Raising a lower bound with T1 and T2 operators, a few at a time: the π and unpaired electrons of the radical [CH]=CBC

The radical C₃H₆B (SMILES [CH]=CBC, with its heavy atoms numbered from the left). Bond lengths in Å: C1–C2 1.30. We keep 3 electrons in 4 localized ROHF/cc-pVDZ orbitals of the doublet, and freeze the other 26. Filled in the mean field: 1 = π(C1–C2). Half filled: 2 = sp(C1). Empty: 3 = p(B), 4 = π*(C1–C2).

Let a_p and b_p remove an up and a down electron from orbital p, and E_pq = a_p†a_q + b_p†b_q. Then H = Σ h_pq E_pq + ½ Σ (pq|rs) (E_pq E_rs − δ_qr E_ps) is defined by these rounded integrals, with h_pq = h_qp and (pq|rs) = (qp|rs) = (rs|pq). Any others are set to zero. That can drop small repulsion integrals, apart from their mean field, which we add to h. With that and the rounding, this H is only a model of the active space. Energies are in millihartree.
h11 = −1209, h22 = −1164, h33 = −508, h44 = −934, h13 = 91, h14 = −73, h34 = 96
(11|11) = 438, (11|22) = 384, (11|33) = 266, (11|44) = 457, (22|22) = 568, (22|33) = 214, (22|44) = 437, (33|33) = 474, (33|44) = 255, (44|44) = 511
(12|12) = 14, (13|13) = 26, (14|14) = 128, (23|23) = 2, (24|24) = 24, (34|34) = 11
(11|13) = −48, (11|14) = −13, (11|34) = 8, (22|13) = −44, (22|14) = 95, (22|34) = −21, (33|13) = 46, (33|14) = −44, (33|34) = 12, (44|13) = −58, (44|14) = 7, (44|34) = 5
(12|23) = −3, (12|24) = 16, (13|14) = −5, (13|34) = −2, (14|34) = −35, (23|24) = −4

E₀ is the lowest energy of this finite-basis H for 3 electrons with total spin 1/2. ⟨H⟩ is linear in the moments γ_pq = ⟨E_pq⟩ and Γ(pq|rs) = ⟨E_pq E_rs⟩ − δ_qr γ_ps, the spin-free one- and two-electron reduced density matrices (RDMs). As H is real, we can take the state to be real, with γ_pq = γ_qp and Γ(pq|rs) = Γ(rs|pq) = Γ(qp|sr). Minimizing ⟨H⟩ over all values of the moments that meet a chosen set of necessary conditions is a semidefinite program, and gives a lower bound (the variational 2-RDM method, or bootstrap).

Our operators are the excitations E_pq, the triplet excitations M_pq = √6 b_p†a_q, the singlet pairs S_pq = b_q a_p + b_p a_q, the triplet pairs T_pq = √6 a_q a_p, the hole pairs S† and T†, and c_p = √2 a_p and c†. The square roots only clear fractions. Averaging a state over all directions of its spin leaves γ and Γ unchanged, so we always do so, for trial states too. Then γ and Γ determine the averages of our operators' products, through ⟨a_p†a_q⟩ = γ_pq/2, ⟨a_p†b_r†b_s a_q⟩ = [2Γ(pq|rs) + Γ(ps|rq)]/6 and ⟨a_p†a_r†a_s a_q⟩ = [Γ(pq|rs) − Γ(ps|rq)]/6, and the same with a and b exchanged.

The N-representability conditions that we impose are:
- Sum rules, two for the number of electrons and one for the total spin: Σ γ_pp = 3, Σ_r Γ(pq|rr) = 2γ_pq and Σ Γ(pq|qp) = 0.
- The square O†O has ⟨O†O⟩ ≥ 0 for every real combination O of the operators in a chosen basis, so that their moment matrix ⟨A†B⟩ is positive semidefinite. It has a block for each type of operator, and the constant 1 counts as type E. Complete blocks give the P (S, T), Q (S†, T†) and G (E, M) conditions.

For a cubic operator O, the three-body terms cancel in the anticommutator {O†, O} = O†O + OO†, which we take as its square. So ⟨{O†, O}⟩ ≥ 0 is one more condition on the same moments (Erdahl). Cubic operators in the basis get blocks of their own, with entries ⟨{A†, B}⟩. The blocks Ec and Ma hold the products E_pq c_r (spin 1/2) and M_pq a_r (spin 3/2), and if complete they give the T2 condition. Sc and Ta hold S_pq c_r (spin 1/2) and T_pq a_r (spin 3/2), and give T1. Not all are independent, as S_pq c_r + S_qr c_p + S_rp c_q = 0.

This H is small enough to diagonalize, so we do that first. To make a trial state, we take the main kets of the exact lowest state, and optimize and round their amplitudes. This trial state, which we don't normalize, gives an upper bound. In its kets, pq creates the singlet pair a_p†b_q† + a_q†b_p†, pp creates a_p†b_p†, and a lone p creates a_p†.
ψ = 500|11 2⟩ − 91|44 2⟩ − 38|12 4⟩ + 16|34 2⟩ + 13|12 3⟩ − 13|14 2⟩ − 12|33 2⟩
Its energy is U ≈ −2416.274, and its correlation energy, counted from its first ket, is 26. The orbitals hold 1.92, 1.00, 0.00 and 0.07 electrons, each rounded separately. By the gap we mean U minus the lower bound, and by a gain or loss a rise or fall of the lower bound. We also use E₀ to judge our progress and decide when to stop.

We start with every linear and quadratic operator in the basis. The bound is then −2417.207.

At each step we look for single operators or small groups that would rule out the current minimizer, and shortlist them, mainly by cheap estimates that use ψ. We try each candidate by solving again, and keep the one that raises the bound most per operator. Those that we show or work through are picked afterwards: the winner, and a sample that favours large gains and violations. Choices are made before rounding, and ties or very near ties are broken arbitrarily. Gains, losses and computed bounds follow from the rounded gaps, so a very small gain or loss shows as zero. Moments, matrix entries, weights and other diagnostics are each rounded from unrounded values, so they can disagree in the last digits, or show as zero when small. Numbers are computed in floating point unless they are called proved. Proved bounds are rounded outwards, and the windows between them come from the printed numbers, as do percentages. By the minimizer we mean the optimal moments, taken near their analytic centre if they aren't unique.

The dual solution is a certificate: it writes ⟨H⟩ as the bound plus nonnegative terms, such as weighted squares. A term's slack is its value in ψ, so the slacks add up to the gap and show where the bound, or ψ, falls short. In a tight certificate, an operator's square can therefore have a large weight only if the operator nearly annihilates ψ. A certificate's split into squares isn't unique, so squares that we quote in different places can come from different splits. If a square averages to −v at the minimizer, forcing it up to zero should raise the bound by about kv²/2, where k is its stiffness. A new operator often gains more than that, since it allows other squares too. One extra solve gives the stiffness of every square: 1/k = gᵀ(∇²Φ)⁻¹g, where g is the gradient of that average with respect to the independent moments, and Φ = −μ Σ log det is the interior-point solver's barrier, summed over the blocks and scalar inequalities, at the central path's point with μ = gap/200.

Step 1. The gap is 0.933. We try 22 candidates, and show 9.
(a) The minimizer has Γ(44|44) = 0.074 (0.063 in ψ) and Γ(12|24) = −0.173 (−0.139 in ψ; coefficient 32 in ⟨H⟩, counting every term with this moment). For A = M41a4, B = M41a3 and C = M22a4,
⟨{A†, A}⟩ = 3γ44 − Γ(11|44) − 2Γ(14|41) − 3Γ(44|44) = 0.013
⟨{A†, B}⟩ = Γ(11|34) − Γ(13|41) − 3Γ(34|44) = 0.04, ⟨{B†, B}⟩ = 3γ44 + Γ(11|33) − 2Γ(11|44) − Γ(13|31) − Γ(14|41) − 2Γ(33|44) − Γ(34|43) = 0.22
⟨{A†, C}⟩ = −2Γ(12|24) − Γ(14|22) = 0.33, ⟨{B†, C}⟩ = 0, ⟨{C†, C}⟩ = 3γ22 − 3Γ(22|22) − Γ(22|44) − 2Γ(24|42) = 3.02
So O = A − 0.2B − 0.1C has ⟨{O†, O}⟩ = −0.030, against 0.014 in ψ.
Adding M22a4, M41a3 and M41a4 would give the enlarged matrix the lowest eigenvalue −0.030, whose eigenvector's square has stiffness 440, which suggests a gain of 0.20. They gain 0.133, though none of them helps alone.
(b) The minimizer has Γ(24|42) = −0.049 (−0.031 in ψ; coefficient 24 in ⟨H⟩). For A = S24c1,
⟨{A†, A}⟩ = 4 − 2γ11 − 2γ22 − 2γ44 + Γ(11|22) + Γ(11|44) + 2Γ(22|44) + 2Γ(24|42) = −0.016
So O = A has ⟨{O†, O}⟩ = −0.016, against 0.024 in ψ.
Adding S24c1 would give eigenvalue −0.016 and stiffness 400, so we expect 0.051. It gains 0.046.
(c) The minimizer has Γ(24|42) = −0.049 (−0.031 in ψ; coefficient 24 in ⟨H⟩) and Γ(12|24) = −0.173 (−0.139 in ψ; coefficient 32 in ⟨H⟩). For A = S24c1, B = S12c4, C = S11c2 and D = S44c2,
⟨{A†, A}⟩ = 4 − 2γ11 − 2γ22 − 2γ44 + Γ(11|22) + Γ(11|44) + 2Γ(22|44) + 2Γ(24|42) = −0.016
⟨{A†, B}⟩ = −2 + γ11 + γ22 + γ44 − Γ(11|22) − Γ(12|21) + Γ(14|41) − Γ(22|44) − Γ(24|42) = −0.009, ⟨{B†, B}⟩ = 4 − 2γ11 − 2γ22 − 2γ44 + 2Γ(11|22) + Γ(11|44) + 2Γ(12|21) + Γ(22|44) = 0.04
⟨{A†, C}⟩ = 2γ14 − 2Γ(11|14) − 2Γ(12|24) − 2Γ(14|22) = 0.30, ⟨{B†, C}⟩ = 2γ14 − 2Γ(11|14) + 2Γ(12|24) = −0.36, ⟨{C†, C}⟩ = 8 − 8γ11 − 4γ22 + 4Γ(11|11) + 4Γ(11|22) = 3.99
⟨{A†, D}⟩ = 2γ14 + 2Γ(12|24) − 2Γ(14|44) = −0.30, ⟨{B†, D}⟩ = 2γ14 − 2Γ(12|24) − 2Γ(14|22) − 2Γ(14|44) = 0.36, ⟨{C†, D}⟩ = 4Γ(14|14) = −1.43, ⟨{D†, D}⟩ = 8 − 4γ22 − 8γ44 + 4Γ(22|44) + 4Γ(44|44) = 3.97
So O = A − 0.5B − 0.1C + 0.1D has ⟨{O†, O}⟩ = −0.081, against 0.019 in ψ.
Adding S11c2, S12c4, S24c1 and S44c2 would give eigenvalue −0.065 and stiffness 660, so we expect 1.4, except that a gain can't exceed the gap. They gain 0.534.
Gains from other candidates: E21c1, E21c4, E24c1 and E24c4 → 0.523; E24c1 and E24c4 → 0.210; M22a4 and M41a4 → 0.086; S11c2 and S24c1 → 0.214; S22c4 → 0.013; S24c1 and S44c2 → 0.216.
We keep S11c2, S12c4, S24c1 and S44c2. To see why S24c1 and S11c2 go together, note that S24c1|12 4⟩ = −0.5 S11c2|11 2⟩ and S24c1|14 2⟩ = −0.5 S11c2|11 2⟩. In ψ, |12 4⟩, |14 2⟩ and |11 2⟩ have amplitudes −38, −13 and 500, so they cancel in S24c1 − 0.051 S11c2. Its square averages to 0.011 in ψ, against 0.024 for S24c1 alone. The new certificate has S11c2 in the square of S24c1 − 0.6 S12c4 + 0.09 S44c2 − 0.09 S11c2, with weight 11, and its cross terms with S11c2 supply 6.1 of the coefficient 32 of Γ(12|24) in ⟨H⟩.

Step 2. The gap is 0.399. We try 17 candidates, and show 8.
Terms with most slack, taking at most one from each block: the square of M14 − 0.3 M43 − 0.28 M33 − 0.2 M13 + … with weight 72 has 0.22; the square of S24c1 − 0.6 S12c4 + 0.09 S44c2 − 0.09 S11c2 with weight 11 has 0.14.
(a) The minimizer has Γ(12|24) = −0.156 (−0.139 in ψ; coefficient 32 in ⟨H⟩) and γ44 = 0.0766 (0.0738 in ψ). For A = S12c4, B = S11c2, C = S23c4 and D = S44c2,
⟨{A†, A}⟩ = 4 − 2γ11 − 2γ22 − 2γ44 + 2Γ(11|22) + Γ(11|44) + 2Γ(12|21) + Γ(22|44) = 0.0404
⟨{A†, B}⟩ = 2γ14 − 2Γ(11|14) + 2Γ(12|24) = −0.322, ⟨{B†, B}⟩ = 8 − 8γ11 − 4γ22 + 4Γ(11|11) + 4Γ(11|22) = 3.96
⟨{A†, C}⟩ = −2γ13 + 2Γ(12|23) + 2Γ(13|22) + Γ(13|44) = 0.130, ⟨{B†, C}⟩ = −2Γ(13|14) = −0.13, ⟨{C†, C}⟩ = 4 − 2γ22 − 2γ33 − 2γ44 + 2Γ(22|33) + Γ(22|44) + 2Γ(23|32) + Γ(33|44) = 1.92
⟨{A†, D}⟩ = 2γ14 − 2Γ(12|24) − 2Γ(14|22) − 2Γ(14|44) = 0.320, ⟨{B†, D}⟩ = 4Γ(14|14) = −1.41, ⟨{C†, D}⟩ = 2γ34 − 2Γ(22|34) − 2Γ(23|42) − 2Γ(34|44) = 0.00, ⟨{D†, D}⟩ = 8 − 4γ22 − 8γ44 + 4Γ(22|44) + 4Γ(44|44) = 3.96
So O = A + 0.06B − 0.06C − 0.06D has ⟨{O†, O}⟩ = −0.0057, against 0.0032 in ψ.
Adding S23c4 would give eigenvalue −0.0087 and stiffness 2900, so we expect 0.11. It gains 0.120.
(b) For A = E12c2 and B = E32c2,
⟨{A†, A}⟩ = γ11 − Γ(11|22) + Γ(22|22) = −0.00018
⟨{A†, B}⟩ = γ13 − Γ(13|22) = −0.00020, ⟨{B†, B}⟩ = γ33 + Γ(22|22) − Γ(22|33) = 0.0001
So O = A + 0.5B has ⟨{O†, O}⟩ = −0.00036, against 0 in ψ.
Adding E12c2 and E32c2 would give eigenvalue −0.00027 and stiffness 57000, so we expect 0.002. They gain 0.002, and separately they gain 0.001 and 0.000.
Gains from other candidates: S12c3 → 0.089; S12c3 and S34c2 → 0.211; S22c4 → 0.003; S23c1 → 0.060; S24c3 → 0.034; S34c2 → 0.019.
We keep S23c4, which takes three electrons from sp(C1), p(B) and π*(C1–C2).

Step 3. The gap is 0.279. We try 17 candidates, and show 7.
Slack in each block or other part of the certificate, leaving out any that rounds to zero: E 0.005, M 0.119, S 0.035, S† 0.012, Sc 0.108.
Terms with most slack: the square of M14 − 0.81 M43 − 0.32 M44 − 0.24 M33 + … with weight 45 has 0.12; the square of S24c1 − 0.77 S12c4 + 0.09 S44c2 − 0.09 S11c2 + … with weight 17 has 0.11.
(a) For A = M11a2, B = M12a4 and C = M41a2,
⟨{A†, A}⟩ = 3γ11 − 3Γ(11|11) − Γ(11|22) − 2Γ(12|21) = 0.0022
⟨{A†, B}⟩ = 3Γ(11|14) + Γ(12|24) − Γ(14|22) = −0.096, ⟨{B†, B}⟩ = 3γ11 − 2Γ(11|22) − 2Γ(11|44) − Γ(12|21) − Γ(14|41) + Γ(22|44) − Γ(24|42) = 2.96
⟨{A†, C}⟩ = 3γ14 − 3Γ(11|14) − Γ(12|24) − 2Γ(14|22) = 0.096, ⟨{B†, C}⟩ = 3Γ(14|14) = −1.05, ⟨{C†, C}⟩ = 3γ44 + Γ(11|22) − 2Γ(11|44) − Γ(12|21) − Γ(14|41) − 2Γ(22|44) − Γ(24|42) = 2.97
So O = A + 0.02B − 0.02C has ⟨{O†, O}⟩ = −0.0023, against 0.00003 in ψ.
Adding M11a2, M12a4 and M41a2 would give eigenvalue −0.0024 and stiffness 19000, so we expect 0.055. They gain 0.056, though none of them helps alone.
(b) The minimizer has Γ(23|42) = 0.011 (0.007 in ψ; coefficient −8 in ⟨H⟩) and γ44 = 0.0752 (0.0738 in ψ). For A = S24c1, B = S23c1, C = S11c2 and D = S44c2,
⟨{A†, A}⟩ = 4 − 2γ11 − 2γ22 − 2γ44 + Γ(11|22) + Γ(11|44) + 2Γ(22|44) + 2Γ(24|42) = 0.0245
⟨{A†, B}⟩ = −2γ34 + Γ(11|34) + 2Γ(22|34) + 2Γ(23|42) = 0.0189, ⟨{B†, B}⟩ = 4 − 2γ11 − 2γ22 − 2γ33 + Γ(11|22) + Γ(11|33) + 2Γ(22|33) + 2Γ(23|32) = 0.074
⟨{A†, C}⟩ = 2γ14 − 2Γ(11|14) − 2Γ(12|24) − 2Γ(14|22) = 0.247, ⟨{B†, C}⟩ = 2γ13 − 2Γ(11|13) − 2Γ(12|23) − 2Γ(13|22) = −0.06, ⟨{C†, C}⟩ = 8 − 8γ11 − 4γ22 + 4Γ(11|11) + 4Γ(11|22) = 3.96
⟨{A†, D}⟩ = 2γ14 + 2Γ(12|24) − 2Γ(14|44) = −0.248, ⟨{B†, D}⟩ = −2Γ(14|34) = −0.01, ⟨{C†, D}⟩ = 4Γ(14|14) = −1.41, ⟨{D†, D}⟩ = 8 − 4γ22 − 8γ44 + 4Γ(22|44) + 4Γ(44|44) = 3.96
So O = A − 0.3B − 0.05C + 0.04D has ⟨{O†, O}⟩ = −0.0044, against 0.0030 in ψ.
Adding S23c1 would give eigenvalue −0.0068 and stiffness 2300, so we expect 0.053. It gains 0.137.
Gains from other candidates: E12c2 → 0.007; M11a2 and M12a4 → 0.009; M11a2 and M42a4 → 0.002; S12c3 → 0.081; S22c4 → 0.006.
We keep S23c1, which takes three electrons from π(C1–C2), sp(C1) and p(B). Since S23c1 takes an electron from the nearly empty p(B), and its adjoint puts an electron into the nearly full π(C1–C2), both nearly annihilate ψ, and its square averages to only 0.075 there. The new certificate has S23c1 in the square of S24c1 − 0.89 S12c4 − 0.23 S23c1 − 0.1 S11c2 + …, with weight 21, and its cross terms with S23c1 supply −28 of the coefficient −42 of Γ(22|34) in ⟨H⟩.

Step 4. The gap is 0.142. We try 16 candidates, and show 8.
add | lowest eigenvector of the enlarged matrix | eigenvalue −v | eigenvector's square in ψ | k | kv²/2 | gain
E12c2 | E12c2 | −0.00020 | 0 | 500000 | 0.010 | 0.010
M11a2, M12a4, M41a2 | M11a2 + 0.024 M12a4 − 0.024 M41a2 | −0.00026 | 0.000025 | 33000 | 0.001 | 0.001
S12c3, S24c3 | 0.9 S12c4 − 0.5 S24c1 − 0.2 S12c3 + 0.09 S23c1 + … | −0.0010 | 0.00093 | 67000 | 0.034 | 0.029
S12c3, S34c2 | 0.9 S12c4 − 0.5 S24c1 − 0.2 S12c3 + 0.09 S23c1 + … | −0.0010 | 0.00093 | 67000 | 0.034 | 0.029
S13c2, S24c3 | 0.8 S12c4 − 0.4 S24c1 + 0.2 S23c1 + 0.2 S13c2 + … | −0.0010 | 0.00088 | 74000 | 0.037 | 0.029
S13c2, S34c2 | 0.8 S12c4 − 0.4 S24c1 + 0.2 S23c1 + 0.2 S13c2 + … | −0.0010 | 0.00088 | 74000 | 0.037 | 0.029
S22c4 | S22c4 | −0.00045 | 0 | 26000 | 0.003 | 0.003
S24c3 | 0.8 S24c1 − 0.6 S12c4 − 0.2 S23c1 + 0.013 S24c3 + … | −0.00021 | 0.0014 | 360000 | 0.008 | 0.006
We keep S12c3 and S24c3. The new certificate has S24c3 in the square of S24c1 − 0.86 S12c4 − 0.18 S23c1 + 0.03 S24c3 + …, with weight 21.

Step 5. The gap is 0.113. We try 10 candidates, and show 6.
Slack by part: E 0.004, M 0.027, S 0.028, S† 0.014, T 0.003, Sc 0.037.
Terms with most slack: the square of S24c1 − 0.86 S12c4 − 0.18 S23c1 + 0.15 S12c3 + … with weight 21 has 0.037; the square of M13 + 0.84 M14 − 0.32 M43 − 0.14 M44 + … with weight 26 has 0.027.
(a) For A = E12c2,
⟨{A†, A}⟩ = γ11 − Γ(11|22) + Γ(22|22) = −0.00021
So O = A has ⟨{O†, O}⟩ = −0.00021, against 0 in ψ.
Adding E12c2 would give eigenvalue −0.00021 and stiffness 520000, so we expect 0.011. It gains 0.010.
(b) The minimizer has Γ(14|14) = −0.3494 (−0.3480 in ψ; coefficient 128 in ⟨H⟩) and γ33 = 0.0048 (0.0044 in ψ). For A = S11c3, B = S44c3 and C = S33c4,
⟨{A†, A}⟩ = 8 − 8γ11 − 4γ33 + 4Γ(11|11) + 4Γ(11|33) = 0.26214
⟨{A†, B}⟩ = 4Γ(14|14) = −1.3976, ⟨{B†, B}⟩ = 8 − 4γ33 − 8γ44 + 4Γ(33|44) + 4Γ(44|44) = 7.652
⟨{A†, C}⟩ = −4Γ(13|14) = −0.239, ⟨{B†, C}⟩ = 4γ34 − 4Γ(33|34) − 4Γ(34|44) = −0.013, ⟨{C†, C}⟩ = 8 − 8γ33 − 4γ44 + 4Γ(33|33) + 4Γ(33|44) = 7.68
So O = A + 0.18B + 0.03C has ⟨{O†, O}⟩ = −0.00064, against 0.00012 in ψ.
Adding S11c3, S33c4 and S44c3 would give eigenvalue −0.00068 and stiffness 63000, so we expect 0.015. They gain 0.015, though none of them helps alone.
(c) For A = S22c4,
⟨{A†, A}⟩ = 8 − 8γ22 − 4γ44 + 4Γ(22|22) + 4Γ(22|44) = −0.00048
So O = A has ⟨{O†, O}⟩ = −0.00048, against 0 in ψ.
Adding S22c4 would give eigenvalue −0.00048 and stiffness 26000, so we expect 0.003. It gains 0.003.
Gains from other candidates: M11a2, M12a4 and M41a2 → 0.015; S11c4, S33c4 and S44c3 → 0.014; S22c3 → 0.004.
We keep E12c2, which takes two electrons from sp(C1) and puts one into π(C1–C2).

Step 6. The gap is 0.103. We try 11 candidates, and show 7.
add | eigenvector | −v | in ψ | k | kv²/2 | gain
E32c2, E42c2 | 0.9 E12c2 − 0.3 E42c2 − 0.2 E32c2 | −0.000035 | 0 | 2400000 | 0.001 | 0.002
E42c2 | E12c2 − 0.3 E42c2 | −0.000021 | 0 | 4100000 | 0.001 | 0.001
M11a2, M12a4, M41a2 | M11a2 − 0.024 M41a2 + 0.023 M12a4 | −0.00072 | 0.000022 | 59000 | 0.015 | 0.011
M11a2, M12a4, M41a2, M42a4 | M11a2 − 0.1 M42a4 + 0.03 M12a4 − 0.03 M41a2 | −0.00081 | 0.00013 | 56000 | 0.018 | 0.014
M12a4, M32a4, M41a2, M42a3, M42a4 | M42a4 − 0.2 M42a3 − 0.2 M32a4 − 0.04 M12a4 + … | −0.00088 | 0.00037 | 33000 | 0.013 | 0.019
S11c3, S11c4, S33c4, S44c3 | 0.8 S11c4 + 0.5 S11c3 + 0.1 S44c3 + 0.04 S33c4 | −0.00071 | 0.000065 | 49000 | 0.012 | 0.008
S11c4, S33c4, S44c3 | S11c4 + 0.03 S44c3 + 0.03 S33c4 | −0.00057 | 0.00011 | 47000 | 0.008 | 0.006
We keep M12a4, M32a4, M41a2, M42a3 and M42a4.

Step 7. The gap is 0.084. We try 9 candidates, and show 6.
Terms with most slack: the square of S24c1 − 0.18 S23c1 − 0.13 S12c4 − 0.05 S11c2 + … with weight 49 has 0.038; the square of M42a4 − 0.19 M42a3 − 0.19 M32a4 − 0.05 M12a4 + … with weight 42 has 0.016; the square of M13 + 0.45 M14 − 0.1 M33 + 0.06 M11 + … with weight 42 has 0.010.
(a) The minimizer has γ44 = 0.0743 (0.0738 in ψ) and Γ(13|13) = −0.052 (−0.046 in ψ; coefficient 26 in ⟨H⟩). For A = S11c4, B = S11c3 and C = S33c4,
⟨{A†, A}⟩ = 8 − 8γ11 − 4γ44 + 4Γ(11|11) + 4Γ(11|44) = 0.01292
⟨{A†, B}⟩ = −4γ34 + 4Γ(11|34) = 0.0511, ⟨{B†, B}⟩ = 8 − 8γ11 − 4γ33 + 4Γ(11|11) + 4Γ(11|33) = 0.262
⟨{A†, C}⟩ = 4Γ(13|13) = −0.207, ⟨{B†, C}⟩ = −4Γ(13|14) = −0.245, ⟨{C†, C}⟩ = 8 − 8γ33 − 4γ44 + 4Γ(33|33) + 4Γ(33|44) = 7.68
So O = A − 0.17B + 0.02C has ⟨{O†, O}⟩ = −0.00042, against 0.000038 in ψ.
Adding S11c3, S11c4 and S33c4 would give eigenvalue −0.00044 and stiffness 43000, so we expect 0.004. They gain 0.003, though none of them helps alone.
(b) The minimizer has γ44 = 0.0743 (0.0738 in ψ) and Γ(13|13) = −0.052 (−0.046 in ψ; coefficient 26 in ⟨H⟩). For A = S11c4, B = S44c3 and C = S33c4,
⟨{A†, A}⟩ = 8 − 8γ11 − 4γ44 + 4Γ(11|11) + 4Γ(11|44) = 0.01292
⟨{A†, B}⟩ = −4Γ(13|14) = −0.245, ⟨{B†, B}⟩ = 8 − 4γ33 − 8γ44 + 4Γ(33|44) + 4Γ(44|44) = 7.65
⟨{A†, C}⟩ = 4Γ(13|13) = −0.207, ⟨{B†, C}⟩ = 4γ34 − 4Γ(33|34) − 4Γ(34|44) = −0.01, ⟨{C†, C}⟩ = 8 − 8γ33 − 4γ44 + 4Γ(33|33) + 4Γ(33|44) = 7.68
So O = A + 0.03B + 0.027C has ⟨{O†, O}⟩ = −0.00049, against 0.00011 in ψ.
Adding S11c4, S33c4 and S44c3 would give eigenvalue −0.00050 and stiffness 45000, so we expect 0.006. They gain 0.005, though none of them helps alone.
Gains from other candidates: M11a2 → 0.016; M12a3 → 0.009; M31a2 → 0.009; M32a3 → 0.008.
We keep M11a2, which takes two electrons from π(C1–C2) and sp(C1) and puts one into π(C1–C2). Note that M11a2|14 2⟩ = −M41a2|11 2⟩. These kets have amplitudes −13 and 500 in ψ, so they cancel in M11a2 − 0.026 M41a2. Its square averages to 0.0013 in ψ, against 0.0039 for M11a2 alone. The new certificate has M11a2 in the square of M11a2 − 0.95 M42a4 + 0.17 M42a3 + 0.07 M12a4 − 0.07 M41a2 + …, with weight 19, and its cross terms with M11a2 supply 5.0 of the coefficient 32 of Γ(12|24) in ⟨H⟩.

With 15 operators added, the bound is −2416.342 and the gap is 0.068. We stop here, because little is left to gain in this way.

To judge what completing one block would gain, we can add up kv²/2 over the negative eigenvectors that it would have at the last minimizer:
block | lowest eigenvalue | Σ kv²/2 | gain
Ec | −0.00060 | 0.057 | 0.043
Ma | −0.00049 | 0.023 | 0.021
Sc | −0.00061 | 0.023 | 0.013
Ta | 0.0011 | 0 | 0.000
Completing every cubic block would leave a gap of 0.010.

To see which of the first 6 choices still matter, we take each out of the final basis in turn:
operators | gain when added | loss if removed now
S11c2, S12c4, S24c1, S44c2 | 0.534 | 0.282
S23c4 | 0.120 | 0.105
S23c1 | 0.137 | 0.027
S12c3, S24c3 | 0.029 | 0.017
E12c2 | 0.010 | 0.003
M12a4, M32a4, M41a2, M42a3, M42a4 | 0.019 | 0.035

The sum-of-squares certificate for the conditions that we chose, rounded to rational numbers and verified in exact arithmetic, proves E₀ ≥ −2416.342. These are some of its main squares:
weight | operator | slack
170 | E14 − 0.5 E11 − 0.47 E33 + 0.98 + … | 0.004
50 | S44 − 0.64 S13 + 0.26 S34 + 0.17 S11 + … | 0.002
49 | M13 + 0.46 M14 − 0.1 M33 − 0.07 M43 + … | 0.010
32 | S11† + 0.18 S44† − 0.09 S14† + 0.08 S22† + … | 0.008
19 | M11a2 − 0.95 M42a4 + 0.17 M42a3 + 0.17 M32a4 + … | 0.006
16 | S24c1 − 0.84 S12c4 − 0.17 S23c1 + 0.15 S12c3 + … | 0.027
Since S24c1 takes an electron from the nearly empty π*(C1–C2), and its adjoint puts an electron into the nearly full π(C1–C2), both nearly annihilate ψ, and its square averages to only 0.024 there.

With the trial state, we have proved −2416.342 ≤ E₀ ≤ −2416.273, a window of 0.069, or 0.27% of ψ's correlation energy. Our earlier diagonalization gave E₀ ≈ −2416.283, so the lower bound is off by 0.059 and the upper by 0.010.